Weighted clusters for the mixed-spin (1/2, 1) Heisenberg model on a bond-depleted triangular lattice, J = (1, −0.8, 0.6)

Spins 1/2 (A sites) and 1 (B sites) sit on an infinite triangular lattice with 1/9 of its bonds removed. Its 2D cell has three sites (A1, A2, B), and A1(1,0) is A1 shifted by (1,0) cells. Each cell's eight bonds form three symmetry classes:
class 1, J₁ = 1: A1–A1(1,0), A2–A2(1,0) (making chains)
class 2, J₂ = −0.8: A1–B, A1–B(1,0), A2–B, A2–B(−1,0) (making one-dimensional strands)
class 3, J₃ = 0.6: A1–A2(0,1), A1–A2(1,1) (making chains)
H = Σ J Sᵢ·Sⱼ counts each bond once, with ħ = 1. Bound the ground-state energy per site, e.

Bounds are rounded outwards (lower ones down, upper ones up), and a tiny safety margin can shift even round values. Gaps and percentages come from the printed numbers.

Let c₁, c₂, c₃ be the means of ⟨S·S⟩ over each class. Then e = (2/3)c₁ − (16/15)c₂ + 0.4 c₃. Adding angular momenta shows −c₂ ≥ −1/2 on a bond, 2c₁ ≥ −1 on a two-arm star (A1, A1(1,0), A1(−1,0)) and c₁ + 2c₃ ≥ −3/4 on a triangle (A1, A1(−1,0), A2(0,1)). Multiplying by 16/15, 7/30 and 0.2 and summing gives e ≥ −0.9167.

Any state bounds e from above. These repeat a unit along the given cell vectors, perhaps with commuting or disjoint gates on top, so that interval arithmetic can evaluate them on the infinite lattice.
optimized unit | repeated by | e ≤
24 unentangled spins | (4,0) (1,−2) | −0.4669
six spins with 16 commuting gates exp(−iθSᶻSᶻ), one a bond, in local axes | (1,0) (1,−2) | −0.4872
two 12-site clusters | (4,0) (1,−2) | −0.4906
two 12-site clusters joined by eight 3-site gates | (4,0) (1,−2) | −0.4939

For Anderson's cluster bound, spread one cell's total couplings, 2 for c₁, −3.2 for c₂ and 1.2 for c₃, over the matching terms in a cluster, to make an operator W. Averaged over its symmetry copies, ⟨W⟩ = 3e in the ground state, so e ≥ λ/3 for its lowest eigenvalue λ. The weights can be tuned, and other terms added with weights that cancel over equivalent places, since neither changes that average. These are six of 50 clusters tried with tuned weights, each the best trade-off of bound and simplicity in its size range, except VI, picked as a weaker contrast:
I, a class-2 bond with three of its seven neighbours: A1, B, A1(−1,0), A2(0,1), B(1,0)
II, B with its four neighbours and two further sites: B, A1, A2, A1(−1,0), A2(1,0), A1(0,−1), A2(0,1)
III, B with its four neighbours and four further sites: B, A1, A2, A1(−1,0), A2(1,0), B(1,0), B(−1,0), A1(0,−1), A2(0,1)
IV, a class-2 square with its eight neighbours: A1, B, A2(1,0), B(1,0), A2, A1(1,0), A1(−1,0), A2(2,0), A1(0,−1), A2(0,1), A1(1,−1), A2(1,1)
V, a class-2 square with its eight neighbours and one further site: A1, B, A2(1,0), B(1,0), A1(−1,0), A1(1,0), A2, A2(0,1), A2(1,1), A2(2,0), A1(0,−1), A1(1,−1), B(−1,0)
VI, B with its four neighbours and eight further sites: B, A1, A2, A1(−1,0), A2(1,0), A1(1,0), A2(−1,0), A1(−2,0), A2(2,0), A1(1,−1), A1(−1,−1), A2(1,1), A2(−1,1)

The table has certified lower bounds on e, with the number of free weights in brackets. The gap is from a row's best bound to the best trial state's energy, relative to that energy's magnitude, 0.4939.
cluster | sites | bonds by class | equal weights | tuned weights | added pair terms | added four-site terms | gap | seconds
I | 5 | 1+3+2 | −0.6236 | −0.5241 (3) | none free | −0.5241 (4) | 6.1% | <0.1
II | 7 | 2+4+4 | −0.5195 | none free | none free | none free | 5.2% | <0.1
III | 9 | 2+8+4 | −0.6610 | −0.5184 (1) | none free | none free | 5.0% | 0.3
IV | 12 | 6+8+8 | −0.6015 | −0.5145 (3) | −0.5143 (5) | −0.5142 (29) | 4.1% | 2
V | 13 | 6+10+8 | −0.6164 | −0.5145 (9) | −0.5133 (25) | not run | 3.9% | 10
VI | 13 | 6+4+8 | −0.6982 | −0.5455 (2) | −0.5360 (6) | not run | 8.5% | 1
On V, tuned weights close 83% of the gap from −0.6164 and added pair terms 0.98%. The 12 sites of IV beat the 13 of VI by 0.0218.

Number the sites of IV from 1 to 12. Each row's terms share its weight evenly.
for | terms | equal weight | mean in a ground state of that W | tuned weight
c₁ | 1–6, 1–7, 3–5, 3–8 | 4/3 | 0.160 | 2.02
c₁ | 9–11, 10–12 | 2/3 | −0.639 | −0.02
c₂ | 1–2, 1–4, 2–3, 3–4 | −1.6 | 0.460 | −1.66
c₂ | 2–5, 2–7, 4–6, 4–8 | −1.6 | 0.447 | −1.54
c₃ | 1–10, 1–12, 3–9, 3–11 | 0.6 | −0.016 | 0.65
c₃ | 5–9, 6–12, 7–10, 8–11 | 0.6 | −0.220 | 0.55
Equal weights let c₁ be −0.639 on 9–11 but 0.160 on the equivalent 1–6. Tuning gives these two terms the weights −0.010 and 0.51, and both means become 0.105 in a mixture of the tuned W's lowest states. For total Sᶻ = 1, 2, 3, 4, 5, W's lowest levels are −1.5434, −1.5434, −1.5434, −1.4571, −1.3548, and no other sector goes below the least of them. With these rounded weights, interval Cholesky factorization proves W ≥ −1.5435, so e ≥ −0.5145.

The best lower bound is the table's entry for V with added pair terms, whose certificate isn't printed. So −0.5133 ≤ e ≤ −0.4939, which is 0.0270 to 0.0464 below the unentangled state's −0.4669. Diagonalizing 15 sites with periods (3,−1) (2,1) gives an uncertified −0.5068.
uncertified mean | optimum of cluster V | best trial state | difference × coefficient in e
c₁ | 0.1296 | 0.2064 | 0.0512
c₂ | 0.4308 | 0.4624 | −0.0337
c₃ | −0.3504 | −0.3459 | 0.0018
The last column adds up to 0.0193, which differs from cluster V's gap of 0.0194 owing to rounding.

Retuning cluster IV, without added terms, at other values of J₃ gives these bounds, beside its uncertified means:
J₃ | e ≥ | c₁ | c₂ | c₃
0 | −0.4596 | −0.45 | 0.15 | 0.00
0.2 | −0.4630 | −0.44 | 0.16 | −0.04
0.4 | −0.4728 | −0.18 | 0.28 | −0.20
0.8 | −0.5641 | 0.19 | 0.46 | −0.38
1 | −0.6153 | 0.19 | 0.46 | −0.39
1.4 | −0.7201 | 0.20 | 0.45 | −0.40
Used as a trial state at another J₃, the original ground state has energy e + ((2/3)c₃)(J₃ − 0.6), which can't be below that row's bound. Since e ≤ −0.4939, J₃ = 1.4 gives c₃ ≥ (−0.7201 + 0.4939)/(8/15) ≥ −0.425 and J₃ = 0.4 gives c₃ ≤ (−0.4728 + 0.4939)/(−2/15) ≤ −0.158.